Bazley against Temple for masses 1, 1 and 50 and charges −2, −1 and 10

In the 3D continuum (ħ = 1), three particles with masses 1, 1 and 50 and charges −2, −1 and 10 have
H = p₁²/2 + p₂²/2 + p₃²/100 + 2/r₁₂ − 20/r₁₃ − 10/r₂₃.
E is the bottom of the spectrum at zero total momentum, with no exchange symmetry imposed.

Final and intermediate bounds are rounded outwards (lower ones down, upper ones up), with the masses around a fixed centre rounded up. Gaps come from the printed bounds.

1. Bazley's projection. Since p₃² = (p₁ + p₂)² = p₁²/2 − p₂² + 2((1/2)p₁ + p₂)², the kinetic energy is at least that of masses 0.991 and 1.03 around a fixed centre. Without 2/r₁₂ the ground state is exp(−19.82r₁₃ − 10.3r₂₃), at −198.2 − 103/2 = −249.7, and the next level is 309/8 higher. That alone gives E ≥ −249.7. The bare ground state has ⟨r₁₂⟩ = 3/39.64 + 3/20.6 − (3·19.82² + 7·19.82·10.3 + 3·10.3²)/(2·30.12³) ≤ 0.1678, so by Cauchy–Schwarz 2/r₁₂ is at least 2/0.1678 times its projector. That lifts this one state and leaves the next level where it is.
E ≥ −249.7 + min(2/0.1678, 309/8) ≥ −237.79. It also shows that H's second level is at least −211.08.

2. Unscreened exponents. For ψ = exp(−19.6r₁₃ − 9.8r₂₃),
Hψ/ψ = −244.902 − 0.008/r₁₃ − 0.004/r₂₃ + 2/r₁₂ − 3.8416·cos θ, with θ the angle at 3.
1/r₁₃ has mean and standard deviation 19.6, and 1/r₂₃ has 9.8; cos θ has mean 0 and variance 1/3. These are independent. Particle 2's cloud has the potential 1/r − (9.8 + 1/r)e^(−19.6r), and ⟨1/r₁₂²⟩ = ∫k dk/((1 + k²/1536.64)(1 + k²/384.16))².
⟨1/r₁₂⟩ = 19.6·9.8·(19.6² + 3·19.6·9.8 + 9.8²)/29.4³ ≈ 7.98519
⟨1/r₁₂²⟩ = 2·192.08²·480.2/288.12² − 8·192.08⁴·ln(19.6/9.8)/288.12³ ≈ 111.254, so Var(1/r₁₂) ≈ 47.491
⟨1/(r₁₂r₁₃)⟩ = 19.6²·9.8·39.2/29.4² ≈ 170.738, so their covariance is about 14.228
⟨1/(r₁₂r₂₃)⟩ = 9.8²·19.6·49/29.4² ≈ 106.711, so their covariance is about 28.456
⟨cos θ/r₁₂⟩ = 192.08²/29.4³ ≈ 1.4519
H's mean is −244.902 − 0.008·19.6 − 0.004·9.8 + 2·7.98519, between −229.13 and −229.12, so E ≤ −229.12. Its variance, about (0.008·19.6)² + (0.004·9.8)² + 3.8416²/3 + 4·47.491 − 0.032·14.228 − 0.016·28.456 − 15.3664·1.4519, is at most 171.7.
Temple's inequality, mean − variance/(second level − mean), gives E ≥ −229.13 − 171.7/(229.12 − 211.08) ≥ −238.65.

3. Screened exponents. For ψ = exp(−19.4r₁₃ − 8.5r₂₃),
Hψ/ψ = −228.7911 − 0.212/r₁₃ − 1.33/r₂₃ + 2/r₁₂ − 3.298·cos θ.
1/r₁₃ has mean and standard deviation 19.4, and 1/r₂₃ has 8.5.
⟨1/r₁₂⟩ = 19.4·8.5·(19.4² + 3·19.4·8.5 + 8.5²)/27.9³ ≈ 7.162465
⟨1/r₁₂²⟩ = 2·164.9²·448.61/304.11² − 8·164.9⁴·ln(19.4/8.5)/304.11³ ≈ 90.24498, so Var(1/r₁₂) ≈ 38.944
⟨1/(r₁₂r₁₃)⟩ = 19.4²·8.5·36.4/27.9² ≈ 149.5944, so their covariance is about 10.643
⟨1/(r₁₂r₂₃)⟩ = 8.5²·19.4·47.3/27.9² ≈ 85.17111, so their covariance is about 24.290
⟨cos θ/r₁₂⟩ = 164.9²/27.9³ ≈ 1.2521
H's mean is −228.7911 − 0.212·19.4 − 1.33·8.5 + 2·7.162465, between −229.89 and −229.88, so E ≤ −229.88. Its variance, about (0.212·19.4)² + (1.33·8.5)² + 3.298²/3 + 4·38.944 − 0.848·10.643 − 5.32·24.290 − 13.192·1.2521, is at most 149.4.
Temple's inequality gives E ≥ −229.89 − 149.4/(229.88 − 211.08) ≥ −237.84.

4. Retuned exponents, aimed at Temple's bound. For ψ = exp(−19.55r₁₃ − 9r₂₃),
Hψ/ψ = −236.233275 − 0.059/r₁₃ − 0.82/r₂₃ + 2/r₁₂ − 3.519·cos θ.
1/r₁₃ has mean and standard deviation 19.55, and 1/r₂₃ has 9.
⟨1/r₁₂⟩ = 19.55·9·(19.55² + 3·19.55·9 + 9²)/28.55³ ≈ 7.49320
⟨1/r₁₂²⟩ = 2·175.95²·463.2025/301.2025² − 8·175.95⁴·ln(19.55/9)/301.2025³ ≈ 98.4600, so Var(1/r₁₂) ≈ 42.312
⟨1/(r₁₂r₁₃)⟩ = 19.55²·9·37.55/28.55² ≈ 158.465, so their covariance is about 11.973
⟨1/(r₁₂r₂₃)⟩ = 9²·19.55·48.1/28.55² ≈ 93.4468, so their covariance is about 26.008
⟨cos θ/r₁₂⟩ = 175.95²/28.55³ ≈ 1.3303
H's mean is −236.233275 − 0.059·19.55 − 0.82·9 + 2·7.49320, between −229.79 and −229.78, so E ≤ −229.78. Its variance, about (0.059·19.55)² + (0.82·9)² + 3.519²/3 + 4·42.312 − 0.236·11.973 − 3.28·26.008 − 14.076·1.3303, is at most 122.4.
Temple's inequality gives E ≥ −229.79 − 122.4/(229.78 − 211.08) ≥ −236.34.

Result: −236.34 ≤ E ≤ −229.88. Relative to the trial state's total binding, 229.88, the gaps are 8.6% (no repulsion), 3.4% (Bazley), 3.8% (Temple, unscreened exponents), 3.5% (Temple, screened exponents) and 2.8% (Temple, retuned exponents). A large basis gives −230.00 (uncertified), 6.34 above the lower bound and 0.12 below the upper. By Eckart's inequality, the ground state's weight in exp(−19.4r₁₃ − 8.5r₂₃) is at least (229.88 − 211.08)/(236.34 − 211.08) ≥ 0.74.

Second case. Three particles with masses 1, 1 and 50 and charges −3/4, −1 and 10 have
H = p₁²/2 + p₂²/2 + p₃²/100 + 3/(4r₁₂) − 15/(2r₁₃) − 10/r₂₃.

1. Bazley's projection. Since p₃² = (p₁ + p₂)² = −p₁²/2 + p₂²/3 + (2/3)((3/2)p₁ + p₂)², the kinetic energy is at least that of masses 1.02 and 0.994 around a fixed centre. Without 3/(4r₁₂) the ground state is exp(−7.65r₁₃ − 9.94r₂₃), at −459/16 − 49.7 = −78.3875, and the next level is 1377/64 higher. That alone gives E ≥ −78.388. The bare ground state has ⟨r₁₂⟩ = 3/15.3 + 3/19.88 − (3·7.65² + 7·7.65·9.94 + 3·9.94²)/(2·17.59³) ≤ 0.2548, so by Cauchy–Schwarz 3/(4r₁₂) is at least (3/4)/0.2548 times its projector.
E ≥ −78.3875 + min((3/4)/0.2548, 1377/64) ≥ −75.445. It also shows that H's second level is at least −56.872.

2. Unscreened exponents. For ψ = exp(−7.35r₁₃ − 9.8r₂₃),
Hψ/ψ = −76.531875 − 0.003/r₁₃ − 0.004/r₂₃ + 3/(4r₁₂) − 1.4406·cos θ, with θ the angle at 3.
1/r₁₃ has mean and standard deviation 7.35, and 1/r₂₃ has 9.8; cos θ has mean 0 and variance 1/3. These are independent. Particle 2's cloud has the potential 1/r − (9.8 + 1/r)e^(−19.6r), and ⟨1/r₁₂²⟩ = ∫k dk/((1 + k²/216.09)(1 + k²/384.16))².
⟨1/r₁₂⟩ = 7.35·9.8·(7.35² + 3·7.35·9.8 + 9.8²)/17.15³ ≈ 5.22857
⟨1/r₁₂²⟩ = 2·72.03²·150.0625/42.0175² − 8·72.03⁴·ln(9.8/7.35)/42.0175³ ≈ 46.8474, so Var(1/r₁₂) ≈ 19.509
⟨1/(r₁₂r₁₃)⟩ = 7.35²·9.8·26.95/17.15² = 48.51, so their covariance is about 10.08
⟨1/(r₁₂r₂₃)⟩ = 9.8²·7.35·24.5/17.15² = 58.8, so their covariance is about 7.56
⟨cos θ/r₁₂⟩ = 72.03²/17.15³ ≈ 1.0286
H's mean is −76.531875 − 0.003·7.35 − 0.004·9.8 + (3/4)·5.22857, between −72.672 and −72.671, so E ≤ −72.671. Its variance, about (0.003·7.35)² + (0.004·9.8)² + 1.4406²/3 + (9/16)·19.509 − 0.0045·10.08 − 0.006·7.56 − 2.1609·1.0286, is at most 9.355.
Temple's inequality, mean − variance/(second level − mean), gives E ≥ −72.672 − 9.355/(72.671 − 56.872) ≥ −73.265.

3. Screened exponents. For ψ = exp(−7r₁₃ − 9.7r₂₃),
Hψ/ψ = −72.9759 − 0.36/r₁₃ − 0.106/r₂₃ + 3/(4r₁₂) − 1.358·cos θ.
1/r₁₃ has mean and standard deviation 7, and 1/r₂₃ has 9.7.
⟨1/r₁₂⟩ = 7·9.7·(7² + 3·7·9.7 + 9.7²)/16.7³ ≈ 5.055766
⟨1/r₁₂²⟩ = 2·67.9²·143.09/45.09² − 8·67.9⁴·ln(9.7/7)/45.09³ ≈ 43.85210, so Var(1/r₁₂) ≈ 18.291
⟨1/(r₁₂r₁₃)⟩ = 7²·9.7·26.4/16.7² ≈ 44.99236, so their covariance is about 9.6020
⟨1/(r₁₂r₂₃)⟩ = 9.7²·7·23.7/16.7² ≈ 55.97021, so their covariance is about 6.9293
⟨cos θ/r₁₂⟩ = 67.9²/16.7³ ≈ 0.98990
H's mean is −72.9759 − 0.36·7 − 0.106·9.7 + (3/4)·5.055766, between −72.733 and −72.732, so E ≤ −72.732. Its variance, about (0.36·7)² + (0.106·9.7)² + 1.358²/3 + (9/16)·18.291 − 0.54·9.6020 − 0.159·6.9293 − 2.037·0.98990, is at most 10.01.
Temple's inequality gives E ≥ −72.733 − 10.01/(72.732 − 56.872) ≥ −73.365.

4. Retuned exponents, aimed at Temple's bound. For ψ = exp(−7.2r₁₃ − 9.75r₂₃),
Hψ/ψ = −74.920275 − 0.156/r₁₃ − 0.055/r₂₃ + 3/(4r₁₂) − 1.404·cos θ.
1/r₁₃ has mean and standard deviation 7.2, and 1/r₂₃ has 9.75.
⟨1/r₁₂⟩ = 7.2·9.75·(7.2² + 3·7.2·9.75 + 9.75²)/16.95³ ≈ 5.15356
⟨1/r₁₂²⟩ = 2·70.2²·146.9025/43.2225² − 8·70.2⁴·ln(9.75/7.2)/43.2225³ ≈ 45.5331, so Var(1/r₁₂) ≈ 18.974
⟨1/(r₁₂r₁₃)⟩ = 7.2²·9.75·26.7/16.95² ≈ 46.9723, so their covariance is about 9.8667
⟨1/(r₁₂r₂₃)⟩ = 9.75²·7.2·24.15/16.95² ≈ 57.5333, so their covariance is about 7.2861
⟨cos θ/r₁₂⟩ = 70.2²/16.95³ ≈ 1.0120
H's mean is −74.920275 − 0.156·7.2 − 0.055·9.75 + (3/4)·5.15356, between −72.715 and −72.714, so E ≤ −72.714. Its variance, about (0.156·7.2)² + (0.055·9.75)² + 1.404²/3 + (9/16)·18.974 − 0.234·9.8667 − 0.0825·7.2861 − 2.106·1.0120, is at most 7.838.
Temple's inequality gives E ≥ −72.715 − 7.838/(72.714 − 56.872) ≥ −73.210.

Result: −73.210 ≤ E ≤ −72.732. Relative to the trial state's total binding, 72.732, the gaps are 7.8% (no repulsion), 3.7% (Bazley), 0.73% (Temple, unscreened exponents), 0.87% (Temple, screened exponents) and 0.66% (Temple, retuned exponents). A large basis gives −72.755 (uncertified). By Eckart's inequality, the ground state's weight in exp(−7r₁₃ − 9.7r₂₃) is at least (72.732 − 56.872)/(73.210 − 56.872) ≥ 0.970.